Ground-state bootstrap of a Kerr oscillator and one linear mode

Bosonic modes a and b have, with no cut-off on the number of quanta,
  H = a†²a² − a†a + 4b†b − 2(a†b + b†a).
Bound its lowest eigenvalue E₀ on both sides.

Bounds, including derived ones, are rounded outwards (lower ones down, upper ones up). Widths, growth factors and percentages come from the printed numbers.

H conserves a†a + b†b. Means are taken in a ground state, averaged over all phase rotations that fix H and complex conjugation, so they are real. The equations of motion are
  [a, H] = 2a†a² − a − 2b
  [b, H] = −2a + 4b
Stationarity, ⟨[O, H]⟩ = 0, gives
  O = a†b: −2⟨a†b†a²⟩ − 2⟨a†a⟩ + 5⟨b†a⟩ + 2⟨b†b⟩ = 0
No operator lowers the ground energy, so ⟨O†[H, O]⟩ ≥ 0:
  O = a: −2⟨a†²a²⟩ + ⟨a†a⟩ + 2⟨b†a⟩ ≥ 0
  O = a†: 2⟨a†²a²⟩ + 3⟨a†a⟩ − 2⟨b†a⟩ − 1 ≥ 0
  O = b: 2⟨b†a⟩ − 4⟨b†b⟩ ≥ 0
  O = b†: −2⟨b†a⟩ + 4⟨b†b⟩ + 4 ≥ 0
  O = a†a: 2⟨b†a⟩ ≥ 0
  O = a†b: 2⟨a†²b†a²b⟩ + 2⟨a†b†a²⟩ − ⟨a†b†ab⟩ − 2⟨b†²ab⟩ + 2⟨b†a⟩ − 5⟨b†b⟩ ≥ 0

A product of two consecutive integers is nonnegative, so it may be subtracted:
  H − 0.999(a†a − 1)(a†a − 2) − 0.001(a†a − 2)(a†a − 3) = 1.002a†a − 2(a†b + b†a) + 4b†b − 2.004
This equals −2.004 + v†Gv, where the positive pivots of G's Gaussian elimination show that it is a sum of squares:
  v = (b, a), G = [4, −2; −2, 1.002], pivots ≈ 4.0, 0.0020
So E₀ ≥ −2.004. With squares only, the optimum has ⟨(a†a − 1)(a†a − 2)⟩ = −0.25, which no whole number of quanta allows. Imposing (a†a − 1)(a†a − 2) ≥ 0 and (a†a − 2)(a†a − 3) ≥ 0, chosen near the mean number of quanta that diagonalization gives, closes 79% of its distance from the best upper bound found below.

By themselves, squares O†O with O above weight 2 add nothing, since their leading terms can't cancel. They count in the rows that impose both ⟨O†O⟩ ≥ 0 and ⟨O†[H, O]⟩ ≥ 0, which do not use the products. The weights are 1 for a and 2 for b. The table has the least and greatest ⟨H⟩ that the constraints allow, for all O up to a weight, from exactly checked semidefinite duals. The width between them is relative to 0.936, the best upper bound's gain over the best coherent state, whose energy is about −1.

constraints | free moments | lower | upper | width | seconds
squares only | 4 | −2.251 | none | — | 0.03
squares and such products | 4 | −2.001 | none | — | 0.04
both, weight 2 | 5 | −2.251 | −0.499 | 1.9 | 0.08
both, weight 3 | 9 | −1.9404 | −1.220 | 0.77 | 0.1
both, weight 4 | 14 | −1.936430606 | −1.796 | 0.15 | 0.2
both, weight 5 | 19 | −1.936430606 | −1.936430605 | 1.1×10⁻⁹ | 0.4

A trial state with 30 oscillator states a mode gives E₀ ≤ −1.936430605. With constraints left out at weight 4, and a looser tolerance that alone can cost up to 10⁻⁸, each bound's distance from the opposite end of the best interval, [−1.936430606, −1.936430605], grows by the factor in brackets:

restriction | lower | upper
O above weight 2 only annihilates | −2.235 (×3.0×10⁸) | −0.499 (×10)
O above weight 2 has at most one creation operator | −1.936430606 (×1.0) | −0.664 (×9.1)
no O above weight 2 mixes modes | −2.125 (×1.9×10⁸) | −1.220 (×5.1)
⟨O†[H, O]⟩ ≥ 0 only to weight 3, stationarity kept | −1.936430608 (×3.0) | −1.270 (×4.7)
⟨O†O⟩ only to weight 3 | −1.9395 (×3.1×10⁶) | −1.730 (×1.5)

With ⟨H⟩ at most the trial state's energy, the constraints bound other means, beside uncertified values.

mean of | certified at weight 4 | an optimum with squares only
a†a | [1.63849, 1.63850] | 1.50
b†b | [0.36150, 0.36151] | 0.37
a†²a² | [1.32740, 1.32741] | 0.75
a†b + b†a | [1.53567, 1.53568] | 1.50
a†b†ab | [0.31109, 0.31110] | not fixed

The best coherent state, rounded to a = 1 and b = 0.5, gives E₀ ≤ −1.000. On the Fock states |0, 2⟩, |1, 1⟩, |2, 0⟩,
  H = [8, −2√2, 0; −2√2, 3, −2√2; 0, −2√2, 0],
and the vector (0.19, 0.68, 1) gives E₀ ≤ −1.93628. The ratio ⟨a†²a²⟩/⟨a†a⟩² is in [0.4944, 0.4945], so the number distribution is narrower than Poisson's. The covariance of a†a and b†b is negative, in [−0.28125, −0.28121].